Two electrons in a prolate quantum dot

Two electrons in a trap with frequencies 2, 2 and 1 have the relative Hamiltonian H = p² + ¼[4(x² + y²) + z²] + λ/r on ℝ³, in oscillator units, with λ = 2. E₁ ≤ E₂ ≤ … are its triplet levels that are odd in z, with angular momentum 0 about that axis.

Bounds, including ρ, are rounded outwards (lower ones down, upper ones up). Gaps come from the printed numbers.

At λ = 0, the levels (i + ½) + 2(j + 1), with i odd and j = 0, 2, …, begin with 3.5 at (1, 0), 5.5 at (3, 0), 7.5 at (1, 2), 7.5 at (5, 0) and 9.5 at (3, 2). The tangent 2/r ≥ 3/2.2 − r²/2.2³ takes 0.37566 off each squared trap frequency, leaving modes 0.79015 and 1.90377. So E₁ ≥ 4.452 from 1.36364 + 1.5 × 0.79015 + 1 × 1.90377 and E₂ ≥ 6.032 from 1.36364 + 3.5 × 0.79015 + 1 × 1.90377.

Trial functions are rᵏ Y(l, m = 0) exp(−0.35r²), with θ the angle from the z axis and |l| ≤ k ≤ D. H sends rᵏ to [l(l + 1) − k(k + 1)]rᵏ⁻² + λrᵏ⁻¹ + (1.4k + 2.1)rᵏ + (0.51 − 0.75 cos²θ)rᵏ⁺², and between l = 1, 3 and 5, cos²θ has diagonal 3/5, 23/45, 59/117 and couplings √(12/175) and √(400/6237).

Levels rise with λ, and if Eₙ₊₁ ≥ ρ, a state with mean η < ρ and variance σ² proves Eₙ ≥ η − σ²/(ρ − η). So start from E₅ ≥ 9.5, and raise λ while the Ritz value of E₄ (D = 28) stays under that.
λ | Ritz values just below η | η − σ²/(ρ − η) | from here on
2 | 4.63, 6.44, 8.30 | 8.4733 − (3.2×10⁻¹²)/(9.5 − 8.4733) | E₄ ≥ 8.473

At λ = 2, take ρ = 8.473. On the lowest three Ritz vectors, each negative eigenvalue μ of H − ρ against (H − ρ)² gives one of Lehmann's lower bounds ρ + 1/μ, from E₃ down. E₁'s gap is relative to its Coulomb shift 1.13.
D | functions | E₃ | E₂ | E₁ | σ² for E₁ | gap | time
4 | 6 | [6.14, 8.72] | [4.60, 6.82] | ≤ 4.662 | 0.18 | – | 6 ms
6 | 12 | [6.34, 8.42] | [4.62, 6.51] | [3.46, 4.63] | 0.023 | 104% | 8 ms
8 | 20 | [6.96, 8.34] | [6.367, 6.449] | [4.62537, 4.62606] | 0.0020 | 0.061% | 10 ms
12 | 42 | [8.242, 8.296] | [6.44058, 6.44091] | [4.6258708, 4.6258731] | 8.1×10⁻⁶ | 0.00020% | 20 ms
16 | 72 | [8.29455, 8.29510] | [6.4408630, 6.4408646] | [4.625872542, 4.625872548] | 2.1×10⁻⁸ | 5.3×10⁻⁷% | 40 ms
For E₁ alone, ρ = 6.032 would have served too. E₁'s trial state has weights 0.8872, 0.1055, 0.0069, 0.0004 in l = 1, 3, 5, 7, and under 0.0001 in each other l.